Si–H stretches of iodosilane with 2 quanta

In iodosilane (SMILES [SiH3]I), take 3 Si–H bonds that share their Si atom, and no other motion. With Δrᵢ a bond's extension and Morse parameters a = 1.47 Å⁻¹, let xᵢ = aᵢΔrᵢ ∈ ℝ, pᵢ = −i∂/∂xᵢ and yᵢ = 1 − exp(−xᵢ). Masses, angles and B3LYP/def2-SVP force constants, rounded, give in cm⁻¹

H = 37.4(p₁² + p₂² + p₃²) − 0.91(p₁p₂ + p₁p₃ + p₂p₃) + 33900(y₁² + y₂² + y₃²) + 500(y₁y₂ + y₁y₃ + y₂y₃).

With eigenvalues E₀ ≤ E₁ ≤ … counted by multiplicity, enclose the cluster E₄ to E₉, in which the bonds share 2 quanta. All claims are about this model, not about experiment.

Bounds, including derived ones and the highest Ritz value, are rounded outwards (lower ones down, upper ones up), and the fraction paid for each cross term is rounded up. Percentages come from the printed numbers.

Uncoupled, the Morse levels are 2251.986(v + ½) − 37.4(v + ½)². In products of those states the cluster's diagonal energies are 7631.0 for |200⟩, |020⟩, |002⟩; 7706.4 for |110⟩, |101⟩, |011⟩. Moving one quantum gives elements such as ⟨200|H|110⟩ = −7.1 and ⟨110|H|101⟩ = −5.1; for harmonic bonds 1 and 2 with a single quantum it would be −0.455·30.11 + 250/30.11 = −5.4, where 30.11 is √(33900/37.4). The eigenvalues of this block are the usual local-mode estimate, and are not bounds.

To count levels, pay for each cross term out of its two squares (2|ab| ≤ a² + b²). That leaves 0.974 of the pᵢ² terms and 0.984 of the yᵢ² terms, so H is at least a sum of Morse oscillators with levels 2204.665(v + ½) − 36.4276(v + ½)². It gives E₄ ≥ 7470.4, which is 156 too low. But it has just 10 states with at most 2 quanta, and the lowest of the others, |003⟩, proves E₁₀ ≥ 9456.5.

That is 1744 above the highest Ritz value in those 10 products, 7712.12, so Temple's inequality, with that Ritz vector's variance, gives E₉ ≥ 7710.58. For the other levels it would divide by spacings inside the cluster. Lehmann's method needs only the outer gap: if (H − λ)(H − 9456.5) is negative on a j-dimensional space, then E_(10−j) > λ. The table gives the distance between Lehmann's and Ritz's bounds before rounding (but with their floating-point margins), for three levels and for the widest in the cluster, which is also given relative to the cluster's spread of 84.6.

quanta in the basis | functions | E₀ | E₄ | E₉ | widest | widest/spread | time
≤ 2 | 10 | 0.016 | 2.1 | 1.5 | 2.7 | 3.2% | 60 ms
≤ 4 | 35 | 7.5×10⁻⁵ | 0.23 | 0.15 | 0.23 | 0.27% | 80 ms
≤ 6 | 84 | 8.1×10⁻⁷ | 0.0018 | 0.0014 | 0.0018 | 0.0021% | 100 ms
≤ 8 | 165 | 1.3×10⁻⁷ | 2.7×10⁻⁵ | 2.0×10⁻⁵ | 2.7×10⁻⁵ | 3.2×10⁻⁵% | 500 ms

The best enclosures are 3350.02022 ≤ E₀ ≤ 3350.02023 and the following. The last column is the Ritz state's weight on products with all quanta in one bond, uncertified.

level | enclosure | block's eigenvalue | which is | weight
E₄ | [7626.88008, 7626.88012] | 7627.761 | too high | 0.96
E₅, E₆ | [7629.80033, 7629.80037] | 7630.571 | too high | 0.99
E₇ | [7698.19777, 7698.19780] | 7699.034 | too high | 0.04
E₈, E₉ | [7711.49073, 7711.49076] | 7712.111 | too high | 0.01

The same calculation encloses the lower clusters. The lowest 3 levels of a cluster span [15.697, 15.698] with 1 quantum and [2.9202, 2.9203] with 2. So for these Si–H bonds the span provably shrinks from 1 to 2 quanta.

Gaps and ratios use the printed bounds unless stated. Intermediate decimals and uncertified values are each rounded from full precision.